Ground-state phase diagram of the Blume–Capel model on the centred rectangular lattice

The infinite centred rectangular lattice consists of the integer points (x, y) with x + y even, with metric R² = x² + 2y². Each site has a spin S = 0 or ±1, and H = Σ J SᵢSⱼ + Σ D Sᵢ², counting each pair once, with couplings labelled by symmetry class.

class | R² | example | pairs per site
1 | 3 | (0,0) to (1,1) | 2
3 | 8 | (0,0) to (0,2) | 1

Bound the ground-state energy per site, E₀, for all real J₁, J₃ and D.

With spatial averages Q = ⟨S²⟩ and C = ⟨SᵢSⱼ⟩, the energy per site is E = DQ + 2J₁C₁ + J₃C₃. An inequality that holds in every state of a small cluster can be averaged over all the cluster's symmetry images. That makes it a linear constraint on these moments in any configuration, periodic or not. Below, a, b, c, … are the values on a cluster's sites, in order, and brackets give the classes of their pairs.

On the pair a (0,0), b (0,2) [in class 3], the integer N = a−b has ⟨N⟩ = 0 and ⟨N²⟩ = 2Q − 2C₃, so N(N−1) ≥ 0 gives L₁ = Q − C₃ ≥ 0.
On the triangle a (0,0), b (1,1), c (0,2) [ab, bc in class 1; ac in 3], a² + c² − ab + 2ac − bc ≥ 0 in all 3³ states, so L₂ = Q − C₁ + C₃ ≥ 0.
On the sites of L₂, a² + c² + ab + 2ac + bc ≥ 0 in all 3³ states, so L₃ = Q + C₁ + C₃ ≥ 0.
On the sites of L₂, −ab + ac − bc ≥ −1 in all 3³ states, so L₄ = 1 − 2C₁ + C₃ ≥ 0.
On the sites of L₂, ab + ac + bc ≥ −1 in all 3³ states, so L₅ = 1 + 2C₁ + C₃ ≥ 0.
On the sites of L₂, a² + 2b² + c² − 3ab + 2ac − 3bc ≥ 0 in all 3³ states, so L₆ = 2Q − 3C₁ + C₃ ≥ 0.
On the sites of L₂, a² + 2b² + c² + 3ab + 2ac + 3bc ≥ 0 in all 3³ states, so L₇ = 2Q + 3C₁ + C₃ ≥ 0.

These, with the obvious 1 − Q ≥ 0, enclose a polytope with 6 vertices. As E is linear, its least value at a vertex bounds E₀ from below.

vertex | k with Lₖ = 0 | Q | C₁ | C₃ | E
I | 1, 4, 6 | 1 | 1 | 1 | 2J₁ + J₃ + D
II | 1, 2, 3, 6, 7 | 0 | 0 | 0 | 0
III | 2, 3, 4, 5 | 1 | 0 | −1 | D − J₃
IV | 1, 5, 7 | 1 | −1 | 1 | J₃ + D − 2J₁
V | 3, 5, 7 | 2/3 | −1/3 | −1/3 | (2D − 2J₁ − J₃)/3
VI | 2, 4, 6 | 2/3 | 1/3 | −1/3 | (2J₁ − J₃ + 2D)/3

Periodic structures realize these:
I: S = +1 everywhere.
II: S = 0 everywhere.
III: S = −1 where x − y ≡ 0 mod 4; otherwise S = +1 (2-site cell).
IV: S = −1 where x ≡ 0 mod 2; otherwise S = +1 (2-site cell).
V: S = −1 where y ≡ 0 mod 3; S = +1 for 1; otherwise S = 0 (3-site cell).
VI: S = −1 where y ≡ 0, 1 mod 6; S = +1 for 3, 4; otherwise S = 0 (6-site cell).

As all 6 are realized, the bound is always exact. A realized vertex is a ground state wherever no adjacent vertex (in brackets) is lower:
I: 2J₁ + J₃ + D ≤ 0 (II), J₁ + J₃ ≤ 0 (III), J₁ ≤ 0 (IV), 4J₁ + 4J₃ + D ≤ 0 (VI).
II: 2J₁ + J₃ + D ≥ 0 (I), D ≥ J₃ (III), J₃ + D ≥ 2J₁ (IV), 2D ≥ 2J₁ + J₃ (V), 2J₁ + 2D ≥ J₃ (VI).
III: J₁ + J₃ ≥ 0 (I), J₃ ≥ D (II), J₃ ≥ J₁ (IV), 2J₃ ≥ 2J₁ + D (V), 2J₁ + 2J₃ ≥ D (VI).
IV: J₁ ≥ 0 (I), 2J₁ ≥ J₃ + D (II), J₁ ≥ J₃ (III), 4J₁ ≥ 4J₃ + D (V).
V: 2J₁ + J₃ ≥ 2D (II), 2J₁ + D ≥ 2J₃ (III), 4J₃ + D ≥ 4J₁ (IV).
VI: 4J₁ + 4J₃ + D ≥ 0 (I), J₃ ≥ 2J₁ + 2D (II), D ≥ 2J₁ + 2J₃ (III).

The last table starts from the box in which each moment has its own range, and admits the Lₖ by cluster size. It counts the region's vertices and those that a structure realizes. The searches whose results were kept took 0.03 s, with candidate clusters and inequalities already listed.

inequalities | vertices | realized | relative volume
none | 8 | 2 | 5.14
up to 2 sites | 8 | 2 | 3.86
up to 3 sites | 6 | 6 | 1.00